The critical coupling of a finite-range well in five dimensions

A particle in five dimensions has H = p² − λv, with ħ = 1, v = 1/r − 1 for r < 1 and v = 0 beyond. Enclose the coupling λ₁ above which it has a negative level.

Bounds are rounded outwards (lower ones down, upper ones up). Gaps and percentages come from the rounded numbers as printed.

The lowest state f is radial. Here ∇²f = f″ + 4f′/r, with weight r⁴. At zero energy f ∝ 1/r³ outside, so f′(1) = −3f(1). Let G invert f ↦ −∇²f; here Grⁿ = ((n + 5)/3 − rⁿ⁺²)/((n + 2)(n + 5)). Then 1/λ₁ is the top eigenvalue of the positive Birman–Schwinger operator K = Gv. The trace of K is (Gv)(0) = 1/3 − 1/6 = 1/6, so λ₁ ≥ 6.

For f > 0 and g = Kf, −∇²g = vf, so Barta's inequality and the Rayleigh quotient of g give inf f/g ≤ λ₁ ≤ ∫vfg/∫vg². Integrals use ∫rⁿ = 1/(n + 5) with the weight.

With f = 1, vf = 1/r − 1 and g = (1/60)h, where h = 10 − 15r + 6r².
  (10 − 15r + 6r²)(f/g − 6) = 90r − 36r² = r(90 − 36r) ≥ 0
  ∫vfh = 5/2 − 5 + 7/2 − 6/7 = 1/7
  ∫vh² = 25 − 80 + 215/2 − 75 + 27 − 4 = 1/2
So λ₁ ≥ 6 and λ₁ ≤ 60·(1/7)/(1/2) = 120/7 < 17.2.

With f = 10 − 15r + 6r², vf = 10/r − 25 + 21r − 6r² and g = (1/42)h, where h = 42 − 105r + 105r² − 49r³ + 9r⁴.
  (42 − 105r + 105r² − 49r³ + 9r⁴)(f/g − 10) = 420r − 798r² + 490r³ − 90r⁴ = r(1 − r)[(1 − r)(310 − 90r) + 88] + 22r ≥ 0
  ∫vfh = 105 − 420 + 1519/2 − 796 + 2075/4 − 628/3 + 483/10 − 54/11 = 863/660
  ∫vh² = 441 − 10584/5 + 9555/2 − 6573 + 48237/8 − 11417/3 + 16471/10 − 5173/11 + 321/4 − 81/13 = 60143/17160
So λ₁ ≥ 10 and λ₁ ≤ 42·(863/660)/(60143/17160) < 15.7.

So 10.0 ≤ λ₁ ≤ 15.7, a gap of 37% of λ₁ itself. Numerically (uncertified) λ₁ ≈ 15.40. On the same scale the lower bounds 6.0, 6.0 and 10.0 miss it by 61%, 61% and 35%, and the upper bounds 17.2 and 15.7 by 12% and 1.9%.